Bounds on the magnetization of the extended Hubbard model of poly(1,4-fulvenylene vinylidene)

An infinite chain of C8H6 units is modelled by one π orbital on each of the sites A, B, C, D, E, F, G, L (carbon). Each cell's bonds, with the far end's cell offset in brackets, are of six types:
  α: A–B, C–D, with t = 2.6
  β: E–F, with t = 2.6
  γ: G–L, with t = 2.6
  δ: A–E, D–E, with t = 2.2
  ζ: B–C, with t = 2.2
  θ: D–G, G–A(1), with t = 2.2
Coordination numbers are 3 for A, D, E and G, 2 for B and C, and 1 for F and L.

  H = Σ_bonds [−t T_ij + V q_i q_j] + Σ_sites (U/2) q_i²,

with T_ij = Σ_σ (c†_iσ c_jσ + h.c.) and q_i = n_i − 1. Here V = 1.5 and U = 6. Energies are in eV. There is n = 1 electron per site. Let m be twice the total Sᶻ per site, and e(m) the lowest energy per site at that m. How large can m be in a ground state, with and without a field term −b m?

Bounds are rounded outwards (lower ones down, upper ones up), and the lines' intercepts down. Percentages come from the printed numbers, and the percentage of saturation is rounded up.

Lower bounds come from Anderson's argument. In a symmetry-averaged state equivalent terms have equal means, so one cell of H − μ Σ q_i − 2bSᶻ has the same mean as any cluster operator h with the same total coefficient for each type of term. That mean is at least the lowest level of h over all particle numbers, or the sum of these if several clusters share h. The equivalent sites are A ~ D and B ~ C. The coefficients are optimized on the sites B0 C0 D0 E0 G0 (I) and D0 E0 F0 G0 L0 (II), and then on B0 C0 D0 E0 F0 G0 L0 and A0 B0 C0 D0 E0 G0 A1, in 12 s a point. Sites are named by position, so B1 is site B of cell 1. Upper bounds are from matrix-product states of bond dimension up to 56. The gap between the two is given relative to the energy 2.159 that the lowest trial state gains over uncorrelated sites, filled at random so as to minimize just the on-site terms. These have energy 0.

At m = 1/4, with sites numbered from 1 as listed, the coefficients on five sites, at μ = 0 and b = 1.81, round to
  h on I = −5.2 T_23 − 3.1 T_34 − 2.2 T_12 − 3.1 T_35 + 6.67 q_3² + 0.05 q_1² + 5.95 q_2² + 0.31 q_4² + 0.31 q_5² + 3 q_2 q_3 + 2.71 q_3 q_4 + 1.5 q_1 q_2 + 2.71 q_3 q_5 − 6.05 Sᶻ_3 − 2.6 Sᶻ_1 − 4.64 Sᶻ_2 − 0.06 Sᶻ_4 − 0.06 Sᶻ_5.
  h on II = −2.6 T_23 − 2.6 T_45 − 1.3 T_12 − 1.3 T_14 − 0.67 q_1² + 2.69 q_2² + 3 q_3² + 2.69 q_4² + 3 q_5² + 1.5 q_2 q_3 + 1.5 q_4 q_5 + 0.29 q_1 q_2 + 0.29 q_1 q_4 − 1.19 Sᶻ_1 − 3.56 Sᶻ_2 − 3.62 Sᶻ_3 − 3.56 Sᶻ_4 − 3.62 Sᶻ_5.
With 0, 1, 2, … electrons the lowest levels are about 23.21, 1.11, −8.73, −12.84, −13.159, −13.156, −13.159, −12.84, −8.73, 1.11, 23.21 on I; 14.29, 5.20, −3.68, −6.49, −8.80, −9.330, −8.80, −6.49, −3.68, 5.20, 14.29 on II. The proved minima give e ≥ [−13.1589 − 9.3296 + 1.81 × 2]/8 ≥ −2.359.

At m = 7/8, the coefficients on five sites, at μ = 0 and b = 4.24, round to
  h on I = −5.2 T_23 − 1.75 T_34 − 2.2 T_12 − 1.73 T_35 + 6.04 q_3² − 0.69 q_1² + 6.69 q_2² + 1.27 q_4² + 1.27 q_5² + 3 q_2 q_3 + 4.9 q_3 q_4 + 1.5 q_1 q_2 + 4.93 q_3 q_5 − 9.36 Sᶻ_3 − 2.89 Sᶻ_1 − 14.07 Sᶻ_2 − 2.57 Sᶻ_4 − 2.54 Sᶻ_5.
  h on II = −2.6 T_23 − 2.6 T_45 − 2.65 T_12 − 2.67 T_14 − 0.04 q_1² + 1.73 q_2² + 3 q_3² + 1.73 q_4² + 3 q_5² + 1.5 q_2 q_3 + 1.5 q_4 q_5 − 1.9 q_1 q_2 − 1.93 q_1 q_4 − 7.6 Sᶻ_1 − 5.91 Sᶻ_2 − 8.48 Sᶻ_3 − 5.94 Sᶻ_4 − 8.48 Sᶻ_5.
The levels are about 28.91, 1.90, −10.78, −14.39, −15.44, −15.719, −15.44, −14.39, −10.78, 1.90, 28.91 on I; 8.59, −1.63, −11.57, −15.89, −18.207, −18.210, −18.207, −15.89, −11.57, −1.63, 8.59 on II. The proved minima give e ≥ [−15.7193 − 18.2103 + 4.24 × 7]/8 ≥ −0.532. A separate certificate, not shown, has less rounded coefficients, and its own minima over all particle numbers give −0.531.

The table's other lower bounds, including all those on 7 sites, come from separate certificates that are not shown. Unless stated otherwise, what follows uses the better lower bound in each row. Full polarization is m = 1. Each certificate holds at every m, as a line of slope b below e(m).
m | lower bound, 5 sites | lower bound, 7 sites | upper bound | gap | the better bound's line
0 | −2.576 | −2.384 | −2.159 | 10% | −2.384
1/4 | −2.359 | −2.199 | −1.975 | 10% | −2.636 + 1.748m
1/2 | −1.880 | −1.723 | −1.522 | 9.3% | −2.798 + 2.149m
5/8 | −1.581 | −1.385 | −1.231 | 7.1% | −3.385 + 3.2m
3/4 | −1.061 | −0.956 | −0.867 | 4.1% | −3.66 + 3.605m
7/8 | −0.531 | −0.480 | −0.444 | 1.7% | −3.833 + 3.832m
The fully polarized state is a single product state, with e(1) = 0 exactly.

Without a field, no line may lie above a trial energy at the ground state's m. Here the state with m = 0 reaches −2.159, so m ≤ (−2.159 + 2.636)/1.748 ≤ 0.28. That is 28% of saturation at most. By convexity and spin reversal e(0) is the minimum, so full polarization costs at least 0.000 + 2.159 = 2.159 and at most 0.000 + 2.384 = 2.384 eV per site. To beat the state with m = 7/8, saturation needs b ≥ (0.000 + 0.444)/0.125 ≥ 3.552.

In a field, m minimizes e − bm. A line a + sm and a trial value Φ of e − bm then require a + (s − b)m ≤ Φ.
  At b = 0.8 the state with m = 1/4 reaches −2.175, so m ≤ (−2.175 + 2.798)/(2.149 − 0.8) ≤ 0.47.
  At b = 1.5 the state with m = 1/4 reaches −2.350, so m ≤ (−2.350 + 3.385)/(3.2 − 1.5) ≤ 0.61.
  At b = 2.3 the state with m = 1/2 reaches −2.672, so m ≥ (−2.672 + 2.384)/(0 − 2.3) ≥ 0.12 and m ≤ (−2.672 + 3.660)/(3.605 − 2.3) ≤ 0.76.
  At b = 3.1 the state with m = 3/4 reaches −3.192, so m ≥ (−3.192 + 2.798)/(2.149 − 3.1) ≥ 0.41 and m ≤ (−3.192 + 3.833)/(3.832 − 3.1) ≤ 0.88.

Convexity also brackets the field that holds a given m between chords (lower limits under 0.01 are left out):
  m = 1/4: b ≤ (−1.231 + 2.199)/0.375 ≤ 2.59
  m = 1/2: b ≥ (−1.723 + 1.975)/0.25 ≥ 1.00 and b ≤ (−0.444 + 1.723)/0.375 ≤ 3.42
  m = 5/8: b ≥ (−1.385 + 1.975)/0.375 ≥ 1.57 and b ≤ (0.000 + 1.385)/0.375 ≤ 3.70
  m = 3/4: b ≥ (−0.956 + 1.522)/0.25 ≥ 2.26 and b ≤ (0.000 + 0.956)/0.25 ≤ 3.83
  m = 7/8: b ≥ (−0.480 + 0.867)/0.125 ≥ 3.09 and b ≤ (0.000 + 0.480)/0.125 ≤ 3.84